Classical spins with Kitaev and off-diagonal terms on the pyrochlore lattice, with J₁, K₁, Γ₁ and J₃

The infinite pyrochlore lattice has sites (0,0,0), (1,1,0), (1,0,1), (0,1,1), repeated with periods (2,2,0), (2,0,2) and (0,2,2), with metric R² = x² + y² + z². Each site has a classical unit vector S in three dimensions, and each pair of class 1 has the energy J₁ S·S′ + K₁ S_γS′_γ − Γ₁ n_αn_β(S_αS′_β + S_βS′_α) and each pair of class 3 has the energy J₃ S·S′. For the separation (x, y, z) from S to S′, n is the shortest integer vector along it, γ is the axis on which n vanishes, and α, β are the axes on which n is not zero.

class | R² | example | pairs per site
1 | 2 | (0,0,0) to (1,1,0) | 3
3 | 8 | (0,0,0) to (−2,2,0), no site at its midpoint | 3

Bound the ground-state energy per site, E₀, for (J₁, K₁, Γ₁, J₃) = (4, 1, 6, −2), (3, −1, 5, 1), (−1, −2, 3, −1) and (−1, −3, −3, 1).

Decimal bounds are rounded outwards (lower ones down, upper ones up). Gaps come from the printed bounds.

The Luttinger–Tisza method relaxes |S| = 1 on every site to ⟨|S|²⟩ = 1 on average. The energy is then a quadratic form in Fourier modes, so E₀ ≥ min λ(k), where λ is the lowest eigenvalue of Λ = ½ Σ M e^(ik·r), summed over the separations r from one sublattice to another, with M the matrix of a bond S·MS′. Here k·r = ux + vy + wz, and the sublattices are those of (0,0,0), (0,1,1), (1,0,1) and (1,1,0). The nonzero upper entries are
Λ(1x,1x) = Λ(1y,1y) = Λ(1z,1z) = J₃(cos(2u−2w) + cos(2u−2v) + cos(2v−2w))
Λ(1x,2x) = J₁ cos(v+w) + K₁ cos(v+w)
Λ(1x,3x) = Λ(1z,3z) = J₁ cos(u+w)
Λ(1x,3z) = Λ(1z,3x) = −Γ₁ cos(u+w)
Λ(1x,4x) = Λ(1y,4y) = J₁ cos(u+v)
Λ(1x,4y) = Λ(1y,4x) = −Γ₁ cos(u+v)
Λ(1y,2y) = Λ(1z,2z) = J₁ cos(v+w)
Λ(1y,2z) = Λ(1z,2y) = −Γ₁ cos(v+w)
Λ(1y,3y) = J₁ cos(u+w) + K₁ cos(u+w)
Λ(1z,4z) = J₁ cos(u+v) + K₁ cos(u+v)
Λ(2x,2x) = Λ(2y,2y) = Λ(2z,2z) = J₃(cos(2u+2v) + cos(2u+2w) + cos(2v−2w))
Λ(2x,3x) = Λ(2y,3y) = J₁ cos(u−v)
Λ(2x,3y) = Λ(2y,3x) = Γ₁ cos(u−v)
Λ(2x,4x) = Λ(2z,4z) = J₁ cos(u−w)
Λ(2x,4z) = Λ(2z,4x) = Γ₁ cos(u−w)
Λ(2y,4y) = J₁ cos(u−w) + K₁ cos(u−w)
Λ(2z,3z) = J₁ cos(u−v) + K₁ cos(u−v)
Λ(3x,3x) = Λ(3y,3y) = Λ(3z,3z) = J₃(cos(2u+2v) + cos(2u−2w) + cos(2v+2w))
Λ(3x,4x) = J₁ cos(v−w) + K₁ cos(v−w)
Λ(3y,4y) = Λ(3z,4z) = J₁ cos(v−w)
Λ(3y,4z) = Λ(3z,4y) = Γ₁ cos(v−w)
Λ(4x,4x) = Λ(4y,4y) = Λ(4z,4z) = J₃(cos(2u+2w) + cos(2u−2v) + cos(2v+2w))

Symmetric points of the zone, with some exact eigenvalues, are:
k₁ = (0°, 0°, 0°): 3J₃ − J₁ − K₁ − Γ₁ (×3), K₁ + 3J₃ − J₁ − Γ₁ (×2), K₁ + 2Γ₁ + 3J₃ − J₁, and six more
k₂ = (90°, 0°, 0°): −J₁ − Γ₁ − J₃ (×2), −J₁ − K₁ − J₃ (×2), J₁ − Γ₁ − J₃ (×2), Γ₁ − J₁ − J₃ (×2), J₁ + K₁ − J₃ (×2), J₁ + Γ₁ − J₃ (×2)
k₃ = (90°, 45°, 0°)
k₄ = (45°, 45°, 45°): −J₁ − K₁ − Γ₁ − J₃, 3J₃ (×3), and eight more

For (4, 1, 6, −2), the largest singular value of M is 10 in class 1 and 2 in class 3, so term by term E₀ ≥ −3·10 − 3·2 = −36.
In floating point, λ = −17, −8, −8.2640, −9 at the symmetric points. The least found is −17, at k₁. A grid of N steps along each reciprocal period misses at most B(2π/N)²/8, where B sums bounds on Λ's second derivatives in those phases. With B = 39/2, the grids N = 8, 64, 8192 (refined only where needed, in interval arithmetic) each have the least λ = −17, and so prove E₀ ≥ −18.6, −17.024, −17.0001, in 1 s.
Coplanar spins with periods (2,2,0), (2,0,2), (0,2,2), pointing along [0,1,−1] at (0,0,0); [0,1,1] at (1,1,0); [0,−1,−1] at (1,0,1); [0,−1,1] at (0,1,1), have energies per site, coupling by coupling, of (−4, −1, −6, −6) and E = −17. So −17.0001 ≤ E₀ ≤ −17. Relative to the size of the upper bound, the gaps were 112% (terms) and 0.00059% (Luttinger–Tisza, all from the grid and rounding).

For (3, −1, 5, 1), the largest singular value of M is 8 in class 1 and 1 in class 3, so term by term E₀ ≥ −3·8 − 3·1 = −27.
Here λ = −6, −9, −8.7678, −9.2268 at the symmetric points. The least found is −9.5188, at k = (59.6°, 59.6°, 0°). With B = 27/2, the grids N = 8, 64, 8192 have the least λ = −9.4591, −9.5182, −9.51875, and so prove E₀ ≥ −10.51, −9.535, −9.5188, in 20 s. The eigenvector there would need |S|² = (0.003, 1.997, 1.997, 0.003) on the sublattices.
Coplanar spins with periods (2,0,2), (2,0,−2), (0,4,0), pointing along [1,0,−1] at (0,0,0), (3,2,1); [−1,0,−1] at (1,1,0), (2,3,1); [−1,0,1] at (1,0,1), (2,2,0); [1,0,1] at (0,1,1), (3,3,0), have energies (−3, 0, −5, −1) and E = −9. So −9.5188 ≤ E₀ ≤ −9. The gaps were 200% (terms) and 5.8% (Luttinger–Tisza).

For (−1, −2, 3, −1), the largest singular value of M is 4 in class 1 and 1 in class 3, so term by term E₀ ≥ −3·4 − 3·1 = −15.
Here λ = −9.4462, −3, −3.6301, −4.8530 at the symmetric points. The least found is −9.4462, at k₁. With B = 9, the grids N = 8, 64, 8192 each have the least λ = −9.4462, and so prove E₀ ≥ −10.15, −9.458, −9.4463, in 1 s.
Noncoplanar spins with periods (2,2,0), (2,0,2), (0,2,2), pointing along [631,152,152] at (0,0,0); [631,152,−152] at (1,1,0); [631,−152,152] at (1,0,1); [631,−152,−152] at (0,1,1), have energies (−2.58406, −1.58406, −2.27811, −3) and E ≤ −9.4462. So −9.4463 ≤ E₀ ≤ −9.4462. The gaps were 59% (terms) and 0.0011% (Luttinger–Tisza, all from the grid and rounding).

For (−1, −3, −3, 1), the largest singular value of M is 4 in class 1 and 1 in class 3, so term by term E₀ ≥ −3·4 − 3·1 = −15.
Here λ = −5, −5, −6.0313, −9 at the symmetric points. The least found is −9, at k₄. With B = 9, the grids N = 8, 64, 8192 each have the least λ = −9, and so prove E₀ ≥ −9.70, −9.011, −9.0001, in 4 s. The eigenvector at (45°, 45°, 45°) would need |S|² = (0, 4/3, 4/3, 4/3) on the sublattices.
Noncoplanar spins, optimized in the 32-site cell with periods (4,4,0), (4,0,4), (0,4,4) (directions not listed), have energies (−1.816278, −2.608583, −3.381706, −0.993526) and E ≤ −8.8000. So −9.0001 ≤ E₀ ≤ −8.8000. The gaps were 70% (terms) and 2.3% (Luttinger–Tisza).